How much charge puts AlN¹⁹⁺'s 3dδ level at −12.5?

An electron in ℝ³ has H = −½Δ − λ(13/r_A + 7/r_B) in atomic units, with A and B fixed 0.2 apart. 3dδ is the lowest level with axial angular momentum 2. We enclose the coupling λ at which its energy is −12.5.

Bounds are rounded outwards (lower ones down, upper ones up), and the denominator ⟨P·WP⟩ is rounded down. Gaps come from the printed bounds.

Put ξ = (r_A+r_B)/0.2, η = (r_B−r_A)/0.2 and ψ = (x+iy)²e^(−0.5ξ)P(ξ,η), with AB along z. Times 2r_Ar_B, the equation becomes LP = λWP, with W = 4ξ + 1.2η ≥ 2.8 and
LP = −(ξ²−1)(P_ξξ − P_ξ) − 6ξ(P_ξ − 0.5P) − (1−η²)(P_ηη − 0.25P) + 6ηP_η.
L is symmetric for the weight [(ξ²−1)(1−η²)]²e^(−ξ), under which ξ and η are independent, with ⟨ξ⟩ = 37/7, ⟨ξ²⟩ = 229/7, ⟨ξ³⟩ = 1633/7, ⟨ξ⁴⟩ = 13219/7, ⟨η²⟩ = 1/7, ⟨η⁴⟩ = 1/21, ⟨η⁶⟩ = 5/231 and ⟨η⁸⟩ = 5/429.

λ is the lowest eigenvalue of this problem, and Temple's bound needs a floor ρ under the second. The values of 1/λ are the eigenvalues of the attraction relative to −½Δ + 12.5. For one charge Z they are (1/5)Z times 1/3 (once), 1/4, 1/5, …, from hydrogen's levels at m = 2. By Weyl's inequality, the sum's second is at most A's second plus B's first. So 1/λ₂ ≤ (13/5)(1/4) + (7/5)(1/3), and ρ = 60/67 will do. Adding the two top ones already gives λ ≥ 3/4.

L acts as
L(1) = 0.25 + 3ξ − 0.25η²,
L(η) = 6.25η + 3ξη − 0.25η³,
L(ξ) = −1 − 5.75ξ + 4ξ² − 0.25ξη²,
L(η²) = −2 + 14.25η² + 3ξη² − 0.25η⁴,
so P = 150 + ξ + 23η + 4η² has LP = 28.5 + 444.25ξ + 143.75η + 4ξ² + 69ξη + 19.5η² + 11.75ξη² − 5.75η³ − η⁴ and WP = 600ξ + 180η + 4ξ² + 93.2ξη + 27.6η² + 16ξη² + 4.8η³.
Then ⟨P·LP⟩/⟨P·WP⟩ ≈ 396671.14/522527.57, the mean, is between 0.759139 and 0.75914, so λ ≤ 0.75914. The residual f = LP − 0.76WP is
28.5 − 11.75ξ + 6.95η + 0.96ξ² − 1.832ξη − 1.476η² − 0.41ξη² − 9.398η³ − η⁴.
Averaged over η, f² is about 800.29 − 668.94ξ + 194.15ξ² − 22.672ξ³ + 0.92160ξ⁴, and its exact coefficients give ⟨f²⟩ ≤ 67.2. The variance is at most ⟨f²/W⟩/⟨P·WP⟩, and W ≥ 2.8 puts that under 67.2/(2.8×522527.57) ≤ 4.60×10⁻⁵. Temple's bound, mean − variance/(ρ − mean), is λ ≥ 0.759139 − 4.60×10⁻⁵/(60/67 − 0.75914) ≥ 0.75880.

Goerisch's device recovers what W ≥ 2.8 wastes: for any polynomial w, ⟨f²/W⟩ ≤ 2⟨fw⟩ − ⟨Ww²⟩ + ⟨(f−Ww)²⟩/2.8. From 24.0 at w = 0, the best w of degrees (0,1) in ξ and η gives 20.2 (λ ≥ 0.758855), (1,2) gives 10.8 (λ ≥ 0.758987), (1,4) gives 10.7 (λ ≥ 0.758988), (2,6) gives 5.07 (λ ≥ 0.759067) and (4,8) gives 2.99 (λ ≥ 0.759097).

At w = 0, dropping any term but the 150 from 150 + ξ + 23η + 4η² leaves [0.744, 0.761] without 23η, [0.75819, 0.75919] without ξ and [0.75833, 0.75916] without 4η².

Lehmann's method maximizes Temple's bound over all P of given degrees in ξ and η, still with ρ = 60/67. The small w has the same degrees as P, and the large w, which the gap refers to, one more in ξ and two more in η. Each row raises whichever degree turns out to help more.
degrees | λ ≥ (small w) | λ ≥ (large w) | λ ≤ | gap/λ | time
(0,0) | 0.7443 | 0.7570 | 0.7602 | 0.42% | 1 ms
(0,1) | 0.75803 | 0.75885 | 0.75920 | 0.046% | 2 ms
(1,1) | 0.75856 | 0.75900 | 0.75916 | 0.021% | 4 ms
(1,2) | 0.758995 | 0.759075 | 0.759137 | 0.0082% | 8 ms
(2,2) | 0.759089 | 0.759112 | 0.759132 | 0.0026% | 20 ms
(3,2) | 0.7591148 | 0.7591234 | 0.7591309 | 0.00099% | 30 ms
(4,2) | 0.7591229 | 0.7591274 | 0.7591307 | 0.00043% | 40 ms
(5,2) | 0.7591257 | 0.7591289 | 0.7591306 | 0.00022% | 60 ms

By scaling, charges 13 and 7 at the distance 0.2λ have the energy (−12.5)/λ². By the virial theorem, distance times energy falls as they part, so AlN¹⁹⁺ at 0.2 has 3dδ below (−12.5)/0.759131 ≤ −16.46.